Handy–Bessis bounds for the potential 2/r + 2r⁶ (three dimensions, ℓ = 1)

A particle in three dimensions has H = ½p² + V(r), with V = 2/r + 2r⁶ and ħ = m = 1. Its angular momentum is ℓ = 1. Bound the lowest level of this sector, E₀.

Bounds, including derived ones, are rounded outwards (lower ones down, upper ones up). Widths come from the printed numbers.

The reduced radial function u obeys −0.5u″ + Uu = Eu, with U = r⁻² + 2r⁻¹ + 2r⁶, and vanishes at the origin like r². The lowest state has no node, so μₜ = ∫rᵗ Gu dr, with G = r², are the moments of a positive measure. For a test function Gh, (H − E)Gh = GR with
  R = −0.5h″ − 2r⁻¹h′ + (2r⁶ + 2r⁻¹ − E)h.
At E = E₀, ∫GRu dr = 0. Taking h = rᵗ gives
  2μₜ₊₆ − Eμₜ + 2μₜ₋₁ − 0.5t(t + 3)μₜ₋₂ = 0
With μ₀ = 1, in terms of E, μ₁, μ₋₁, μ₂ and μ₃,
  μ₆ = 0.5E − μ₋₁
  μ₇ = −1 + 0.5Eμ₁ + μ₋₁
  μ₈ = 2.5 − μ₁ + 0.5Eμ₂
  μ₉ = 4.5μ₁ − μ₂ + 0.5Eμ₃

Their Hankel matrix must be positive, also when weighted by r⁻¹. For instance,
  μ₄μ₆ − μ₅² = 0.5Eμ₄ − μ₄μ₋₁ − μ₅² ≥ 0
  μ₅μ₇ − μ₆² = −0.25E² − μ₅ + Eμ₋₁ + 0.5Eμ₁μ₅ + μ₅μ₋₁ − μ₋₁² ≥ 0
Where that fails, some h has R > 0, which the integral above forbids at E₀. At E = 7,
  h = r² − 3.2r + 2.62
  h′ = 2r − 3.2
  h″ = 2
  R = 2r⁸ − 6.4r⁷ + 5.24r⁶ − 7r² + 24.4r − 29.74 + 11.64r⁻¹
R is positive for r > 0, with minimum 0.067 at r ≈ 0.908. As h > 0 too, the local energy E + R/h exceeds E, and E₀ > 7 (Barta).
At E = 9.3,
  h = r⁴ − 5r³ + 8.5r² − 5.1r + 0.34
  h′ = 4r³ − 15r² + 17r − 5.1
  h″ = 12r² − 30r + 17
  R = 2r¹⁰ − 10r⁹ + 17r⁸ − 10.2r⁷ + 0.68r⁶ − 9.3r⁴ + 48.5r³ − 103.05r² + 109.43r − 55.862 + 10.88r⁻¹
R is positive for r > 0, with minimum 0.012 at r ≈ 1.16. Here h changes sign at r ≈ 0.0758 and 1.48. Kept only where h < 0, so that hR < 0, the test function is a trial state of energy below E, so E₀ < 9.3.
The table has the best bounds found as more moments are used, each with an exactly checked h. Diagonalization guides the search for E. The interval's width is relative to the first excitation energy in this sector, E₁ − E₀ ≈ 9.37.

moments up to | matrix size | E₀ | width | seconds
r⁶ | 4 | ≥ 3.0 | — | 0.03
r⁸ | 5 | ≥ 7.2 | — | 0.03
r¹⁰ | 6 | [7.5, 9.09] | 0.17 | 0.04
r¹² | 7 | [8.52, 9.03] | 0.054 | 0.05
r¹⁴ | 8 | [8.55, 8.650] | 0.011 | 0.06
r¹⁶ | 9 | [8.610, 8.633] | 0.0025 | 0.07
r²⁰ | 11 | [8.6191, 8.6204] | 1.4×10⁻⁴ | 0.1
r²⁴ | 13 | [8.619791, 8.619849] | 6.2×10⁻⁶ | 0.2
r²⁸ | 15 | [8.6198316, 8.61983427] | 2.8×10⁻⁷ | 0.2

With moments up to r¹²: without the matrix weighted by r⁻¹, only E₀ ≥ 2.9 is found. Any positive factor may multiply both the measure and the test function, which changes the recursion. With moments up to r¹², and factors scaled to the diagonalized state's size:

factor | E₀ | width
exp(−r) | [8.32, 8.83] | 0.054
exp(−3r) | [8.34, 8.98] | 0.068
exp(−7r) | [7.7, 8.94] | 0.13
exp(−0.7r²) | [8.43, 8.665] | 0.025
exp(−1.6r²) | [8.590, 8.76] | 0.018
exp(−4r²) | [8.55, 9.3] | 0.080

With the factor exp(−1.6r²),
  R = −0.5h″ + (3.2r − 2r⁻¹)h′ + (2r⁶ − 5.12r² + 8 + 2r⁻¹ − E)h
  2μₜ₊₆ − 5.12μₜ₊₂ + [1.6(2t + 5) − E]μₜ + 2μₜ₋₁ − 0.5t(t + 3)μₜ₋₂ = 0
At E = 8.58,
  h = r⁶ − 4r⁵ + 5.8r⁴ − 4.5r³ + 2.19r² − 0.084r + 0.477
  h′ = 6r⁵ − 20r⁴ + 23.2r³ − 13.5r² + 4.38r − 0.084
  h″ = 30r⁴ − 80r³ + 69.6r² − 27r + 4.38
  R = 2r¹² − 8r¹¹ + 11.6r¹⁰ − 9r⁹ − 0.74r⁸ + 20.312r⁷ − 10.122r⁶ − 36.64r⁵ + 24.6632r⁴ + 51.44008r³ − 79.89644r² + 44.65992r − 11.39466 + 1.122r⁻¹
R is positive for r > 0, with minimum 0.0015 at r ≈ 0.682. Also h > 0, so E₀ > 8.58.
At E = 8.8,
  h = r⁶ − 10r⁵ + 34r⁴ − 44r³ + 27r² − 12.85r − 2.2
  h′ = 6r⁵ − 50r⁴ + 136r³ − 132r² + 54r − 12.85
  h″ = 30r⁴ − 200r³ + 408r² − 264r + 54
  R = 2r¹² − 20r¹¹ + 68r¹⁰ − 88r⁹ + 48.88r⁸ + 25.5r⁷ − 160.08r⁶ + 75.28r⁵ + 222.76r⁴ − 53.408r³ − 401.536r² + 419.16r − 158.94 + 21.3r⁻¹
R is positive for r > 0, with minimum 0.027 at r ≈ 0.741. Here h changes sign at r ≈ 1.57, so E₀ < 8.8.

moments up to | E₀ with this factor | width | seconds
r⁶ | ≥ 6.8 | — | 0.02
r⁸ | [7.4, 10.0] | 0.28 | 0.03
r¹⁰ | [8.17, 8.92] | 0.080 | 0.04
r¹² | [8.590, 8.76] | 0.018 | 0.05
r¹⁴ | [8.591, 8.628] | 0.0039 | 0.07
r¹⁶ | [8.6168, 8.6239] | 7.6×10⁻⁴ | 0.09
r²⁰ | [8.61958, 8.61990] | 3.4×10⁻⁵ | 0.2
r²⁴ | [8.619825, 8.6198376] | 1.3×10⁻⁶ | 0.2
r²⁸ | [8.61983366, 8.61983416] | 5.3×10⁻⁸ | 0.3

Let E* be the lowest level for ℓ = 2. With test functions r³ exp(−1.6r²) h,
  R = −0.5h″ + (3.2r − 3r⁻¹)h′ + (2r⁶ − 5.12r² + 11.2 + 2r⁻¹ − E)h
  2μₜ₊₆ − 5.12μₜ₊₂ + [1.6(2t + 7) − E]μₜ + 2μₜ₋₁ − 0.5t(t + 5)μₜ₋₂ = 0
  μ₆ = −5.6 + 0.5E − μ₋₁ + 2.56μ₂
  μ₇ = −1 − 7.2μ₁ + 0.5Eμ₁ + 1.5μ₋₁ + 2.56μ₃
  μ₈ = 3.5 − μ₁ − 8.8μ₂ + 0.5Eμ₂ + 2.56μ₄
At E = 11.4,
  h = r⁴ − 4.3r³ + 6r² − 3.33r + 1.22
  h′ = 4r³ − 12.9r² + 12r − 3.33
  h″ = 12r² − 25.8r + 12
  R = 2r¹⁰ − 8.6r⁹ + 12r⁸ − 6.66r⁷ − 2.68r⁶ + 22.016r⁵ − 18.12r⁴ − 21.3704r³ + 4.3536r² + 53.61r − 48.904 + 12.43r⁻¹
R is positive for r > 0, with minimum 0.024 at r ≈ 1.11. Also h > 0, so E* > 11.4.
At E = 12.5,
  h = r⁴ + 20r³ − 44r − 10
  h′ = 4r³ + 60r² − 44
  h″ = 12r² + 120r
  R = 2r¹⁰ + 40r⁹ − 88r⁷ − 25.12r⁶ − 102.4r⁵ + 11.5r⁴ + 393.28r³ + 73.2r² − 323.6r − 75 + 112r⁻¹
R is positive for r > 0, with minimum 5.0 at r ≈ 0.750. Here h changes sign at r ≈ 1.53, so E* < 12.5.
Moments up to r²⁸ put E* in [11.74081976, 11.74082016], and E* − E₀ in [3.1209856, 3.1209865].